Lowest energy at 5 flux quanta per cell in a square lattice with plane group p4gm

A spinless charge in the infinite plane has H = (−i∇ − A)² + V, with

V = 0.4 C₁
C₁ = sin 2x sin y − sin x sin 2y

Lengths are in units of a/2π and energies of (2πħ/a)²/2m, for a square of side a. Reciprocal vectors G = (h, j) have integer entries, and |G|² = h² + j². The field B = curl A is uniform, and B times the cell's area is 2π × 5. Bound the bottom E₀ of the spectrum.

Bounds are rounded outwards (lower ones down, upper ones up) unless marked ≈, and the factors exp(−X/2) and √(1 − exp(−X)) below are rounded up. Percentages come from the printed numbers.

The cell's area is 4π², so B ≈ 0.79577472, and without V the Landau levels are (2n + 1)B. Term by term V ≥ −(0.4×2) = −0.8, and subdividing the cell proves V ≥ v = −0.616. Hence E₀ ≥ B + v ≥ 0.179. By the diamagnetic inequality, E₀ is also at least its value with no field, which plane waves put above −0.017. To mix the two, let K = (−i∇ − A)² ≥ B and write H = 0.9K + (0.1K + V). The bracket is at least the bottom of −0.1∇² + V, which plane waves put above −0.160. So E₀ ≥ 0.9B − 0.160 ≥ 0.556, better than either.

Let P project on the lowest Landau level. It turns a wave exp(iG·r) into exp(−X/2) times a unitary, with X = |G|²/2B. These are the waves of V and V²:

wave | G² | sum of coefficients' sizes ≤ | X | exp(−X/2) ≤
C₁ | 5 | 2 | 3.142 | 0.208
C₂ = cos x cos y | 2 | 1 | 1.257 | 0.534
C₃ = cos 2x + cos 2y | 4 | 2 | 2.513 | 0.285
C₄ = cos 3x cos y + cos x cos 3y | 10 | 2 | 6.28 | 0.044
C₅ = cos 4x + cos 4y | 16 | 2 | 10.1 | 0.007
C₆ = cos 3x cos 3y | 18 | 1 | 11.3 | 0.004
C₇ = cos 4x cos 2y + cos 2x cos 4y | 20 | 2 | 12.6 | 0.002

So ‖PVP‖ ≤ 0.8×0.208 = 0.1664. Each wave leaks out of the level with amplitude √(1 − exp(−X)), so the squared coupling to higher levels is at most (0.8×0.979)² ≤ 0.614. It's also at most ‖PV²P‖, and
V² = 0.08 − 0.08 C₂ − 0.04 C₃ + 0.08 C₄ − 0.04 C₅ − 0.08 C₆ + 0.04 C₇
makes that at most 0.08 + 0.08×0.534 + 0.08×0.285 + 0.16×0.044 + 0.08×0.007 + 0.08×0.004 + 0.08×0.002 ≤ 0.154. The two blocks of H are at least B − 0.1664 ≥ 0.6293 and 3B + v ≥ 1.7713. The 2×2 matrix with that diagonal and squared coupling 0.154 gives E₀ ≥ 0.507, which is no improvement. From above, the level's Gaussian state damps each wave by exp(−X). Centred at (1/3, 4/3)π, where C₁ ≈ −1.50, it gives E₀ ≤ 0.770.

The unitaries for (1, 0) and (0, 1) commute up to exp(±2πi × 1/5), so they reduce to 5×5 clock and shift matrices, times phases exp(iθ₁) and exp(iθ₂). Now let P keep N levels. At each θ, Ritz's method gives an upper bound. Any E < (2N + 1)B + v is a lower one if no eigenvalue falls below it on subtracting [PV²P − (PVP)²]/[(2N + 1)B + v − E] (Schur). The best state's energy is stationary in θ, so a grid of half-spacing δ misses it by at most ½Σ|V(G)|(|h| + |j|)²δ² ≈ 3.60δ², an allowance that the lower bounds include.

N | (2N + 1)B + v | E₀ ≥ | E₀ ≤ | width/(B − E₀) | allowance for θ | time
1 | 1.77 | 0.646 | 0.703 | 54% | 0.00049 | 2.0 s
2 | 3.36 | 0.677 | 0.701 | 23% | 0.00049 | 1.7 s
4 | 6.55 | 0.6884 | 0.6960 | 7.2% | 5.4×10⁻⁵ | 2.7 s
8 | 12.91 | 0.68997 | 0.69016 | 0.18% | 6.0×10⁻⁶ | 6.2 s
20 | 32.01 | 0.6899912 | 0.6899974 | 0.0059% | 6.0×10⁻⁶ | 32 s

So 0.6899912 ≤ E₀ ≤ 0.6899974, and the lattice lowers the energy by between 0.1057773 and 0.1057836. The lowest level's upper bound alone finds 88% of the proved 0.1057773. At other fields:

flux quanta | B | E₀ | B − E₀
0 | 0 | [−0.017, −0.016] | [0.016, 0.017]
3 | 0.4775 | [0.424, 0.425] | [0.052, 0.054]
5 | 0.79577472 | [0.6899912, 0.6899974] | [0.1057773, 0.1057836]
10 | 1.5915 | [1.410, 1.411] | [0.180, 0.182]